Classical Heisenberg spins on the honeycomb lattice, with J₁, J₂ and J₅

The infinite honeycomb lattice consists of the integer points (x, y) with x − y not divisible by 3, with metric R² = x² + xy + y². Each site has a classical unit vector S in three dimensions, and H = Σ J Sᵢ·Sⱼ, counting each pair once, with couplings labelled by symmetry class.

class | R² | example | pairs per site
1 | 1 | (1,0) to (0,1) | 3/2
2 | 3 | (2,0) to (0,1) | 3
5 | 9 | (−2,0) to (1,0) | 3

Bound the ground-state energy per site, E₀, for (J₁, J₂, J₅) = (6, 7, 4), (8, 2, −1), (−8, 3, −2) and (−8, 1, −1).

Decimal bounds are rounded outwards (lower ones down, upper ones up). Gaps come from the printed bounds.

The Luttinger–Tisza method relaxes |S| = 1 on every site to ⟨|S|²⟩ = 1 on average. The energy is then a quadratic form in Fourier modes, so E₀ ≥ min λ(k), where λ is the lowest eigenvalue of Λ = ½ Σ J e^(ik·r), summed over the separations r from one sublattice to another. Here k·r = ux + vy, and the sublattices are those of (0,1) and (1,0). The nonzero upper entries are
Λ₁₁ = Λ₂₂ = J₂(cos(2u−v) + cos(u+v) + cos(u−2v)) + J₅(cos 3u + cos(3u−3v) + cos 3v)
Λ₁₂ = (1/2)J₁(e^(i(u−v)) + e^(iv) + e^(−iu))

Symmetric points of the zone, with some exact eigenvalues, are:
k₁ = (0°, 0°): (6J₂ + 6J₅ − 3J₁)/2, (3J₁ + 6J₂ + 6J₅)/2
k₂ = (120°, 0°): (6J₅ − 3J₂)/2 (×2)
k₃ = (120°, 60°): (−J₁ − 2J₂ − 2J₅)/2, (J₁ − 2J₂ − 2J₅)/2

For (6, 7, 4), in terms of each class's mean C = ⟨Sᵢ·Sⱼ⟩, the energy per site is E = 9C₁ + 21C₂ + 12C₅ ≥ −42. A squared sum of the spins a, b, c, … of a cluster is never negative, and averaging it over the cluster's symmetry images constrains these means. Brackets give the classes of its pairs. Elaborate squares can do better than simple ones, but are listed only where they match the best bound from λ.
On the centred triangle a (−1,0), b (2,0), c (0,1), d (−1,3) [ac, bc, cd in class 2; ab, ad, bd in 5], ⟨|a + b + c + d|²⟩ = 4 + 6C₂ + 6C₅, so L₁ = 2 + 3C₂ + 3C₅ ≥ 0.
On the centred triangle a (1,−1), b (1,0), c (2,0), d (0,1) [ab, bc, bd in 1; ac, ad, cd in 2], ⟨|a + b + c + d|²⟩ = 4 + 6C₁ + 6C₂, so L₂ = 2 + 3C₁ + 3C₂ ≥ 0. So E + 14 = 4L₁ + 3L₂ ≥ 0.
In floating point, λ = 24, 3/2, −14 at the symmetric points. The least found is −14, at k₃.
Collinear spins at azimuth k·r + φ on the site at r (one φ for each sublattice), with k = (180°, 0°), φ = (0°, 0°), all at polar angle 90° (as whenever none is given), have C = (−1/3, −1/3, −1/3) and E = −14. So E₀ = −14. Relative to the size of the upper bound, the gaps were 200% (bonds) and 0 (squares). The lower bound used only ⟨|S|²⟩ = 1, so it holds for every mode. The uniform mode has eigenvalue 42, so at magnetization M, E ≥ −14 + 56M², and a field h ≥ 112, which adds −hM, saturates the spins.

For (8, 2, −1), E = 12C₁ + 6C₂ − 3C₅ ≥ −21.
On a (1,−1), b (−1,0), c (1,0), d (2,0), e (0,1), f (0,2) [ac, cd, ce, ef in 1; ab, ad, ae, be, cf, de in 2; bc, df in a further class 3, with R² = 4; af, bf in a further class 4, with R² = 7; bd in 5], ⟨|a − b + 2c + 2d + e + f|²⟩ = 12 + 18C₁ + 10C₂ − 4C₅, so L₃ = 6 + 9C₁ + 5C₂ − 2C₅ ≥ 0. So E + 9 = (6/5)L₃ + (6/5)(1 + C₁) + (3/5)(1 − C₅) ≥ 0.
Here λ = −9, −6, −5 at the symmetric points. The least found is −9, at k₁.
Collinear spins with k = (0°, 0°), φ = (0°, 180°) have C = (−1, 1, 1) and E = −9. So E₀ = −9. The gaps were 133% (bonds) and 0 (squares).

For (−8, 3, −2), E = −12C₁ + 9C₂ − 6C₅ ≥ −27.
On the sites of L₂, L₄ = ⟨|a − 2b + c + d|²⟩ = 7 − 12C₁ + 6C₂ ≥ 0.
On the sites of L₂, ⟨|a − b + c + d|²⟩ = 4 − 6C₁ + 6C₂, so L₅ = 2 − 3C₁ + 3C₂ ≥ 0. So E + 27/2 = (1/2)L₄ + 2L₅ + 6(1 − C₅) ≥ 0.
Here λ = −9, −21/2, −5 at the symmetric points. The least found is −11.0791, at k = (110.4°, 0°). A grid of N steps along each reciprocal period misses at most B(2π/N)²/8, where B sums bounds on Λ's second derivatives in those phases. With B = 124/3, the grids N = 8, 64, 8192 (refined only where needed, in interval arithmetic) have the least λ = −10.7279, −11.0699, −11.07907, and so prove E₀ ≥ −14.0, −11.120, −11.0791.
Coplanar spins with k = (110.4°, 0°), φ = (0°, 0°) have C = (0.10095, −0.48471, 0.91754) and E ≤ −11.0790. So −11.0791 ≤ E₀ ≤ −11.0790. The gaps were 144% (bonds), 22% (squares) and 0.00090% (Luttinger–Tisza, all from the grid and rounding).

For (−8, 1, −1), E = −12C₁ + 3C₂ − 3C₅ ≥ −18.
On (1,0), (2,0), (0,1) [ab, ac in 1; bc in 2], ⟨|2a − b − c|²⟩ = 6 − 8C₁ + 2C₂, so L₆ = 3 − 4C₁ + C₂ ≥ 0. So E + 12 = 3L₆ + 3(1 − C₅) ≥ 0.
Here λ = −12, −9/2, −4 at the symmetric points. The least found is −12, at k₁.
Collinear spins with k = (0°, 0°), φ = (0°, 0°) have C = (1, 1, 1) and E = −12. So E₀ = −12. The gaps were 50% (bonds) and 0 (squares).